Exactly solvable pieces for the spin-1/2 Heisenberg model on the boracite net

Spins 1/2 sit on the infinite boracite net (four- and three-coordinated sites). Its 3D cell has seven sites (A1 to A3, B1 to B4), and B4(1,0,0) is B4 shifted by (1,0,0) cells. Each cell's twelve bonds are equivalent, with J = 1: A1–B1, A1–B2, A1–B3, A1–B4(1,0,0), A2–B1, A2–B2(−1,−1,0), A2–B3(0,−1,0), A2–B4, A3–B1(0,0,1), A3–B2(−1,0,1), A3–B3, A3–B4.
H = Σ J Sᵢ·Sⱼ counts each bond once, with ħ = 1. Bound the ground-state energy per site, e.

Decimal bounds are rounded outwards (lower ones down, upper ones up). Gaps and percentages come from the printed numbers.

Let c be the mean of ⟨S·S⟩ over the bonds. There are 12/7 bonds per site, so e = (12/7)c. An operator inequality on a small piece, averaged over its symmetry copies, constrains c in any state. Minimizing e under such constraints gives a lower bound. A piece's sites are numbered as listed, and a sum of spins shares its letter with its quantum number.

Single bonds allow −3/4 ≤ c ≤ 1/4, so e ≥ −9/7, with the optimum c = −3/4.

Stars.
(a) On the four-arm star {A1, B1, B2, B3, B4(1,0,0)}, K = S₂+S₃+S₄+S₅ and T = S₁+K give S₁·K = (1/2)T(T+1) − (1/2)K(K+1) − 3/8, with minimum −3/2 at (K, T) = (2, 3/2) (next −1 at (1, 1/2), then 0 at (0, 1/2)). Its four bonds give 4c ≥ −3/2, which the last optimum's −3 violates.
By (a), e = (3/7)(4c) ≥ −9/14, now at c = −3/8.

Trial states give upper bounds.
Put B1, B2, B3 and B4 down and A1, A2 and A3 up in every cell. Then 12 of 12 bonds are antiparallel, so c = −1/4 and e ≤ −3/7 < −0.4285.
On each antiparallel bond, with i up and j down, now apply exp(−2iθ SˣᵢSʸⱼ), and write s = sin θ, u = cos θ. These gates commute, and a partner of spin S shortens a site's mean spin by u^(2S). Summing 2S over a site's partners gives m = 4 (A1, A2, A3) and 3 (B1, B2, B3, B4). With g = uᵐ⁻¹, a gated bond's ⟨S·S⟩ is multiplied by gᵢgⱼ + s(gᵢ + gⱼ):
  c = −(1/4)u⁵ − (1/4)su² − (1/4)su³
At s = 0.31, c ≈ −0.33085 and e ≤ −0.5671.

Each row keeps the pieces above it, except in the last column. Gaps run from the exact fractions above to the −0.5671 of the gated state, relative to its magnitude.
pieces added | inequalities kept for these pieces (the strongest for each left side) | e ≥ | gap | e ≥ from these and single bonds
single bonds | 2 | −1.2858 | 127% | −1.2858
stars | 1 | −0.6429 | 13% | −0.6429

So −0.6429 ≤ e ≤ −0.5671.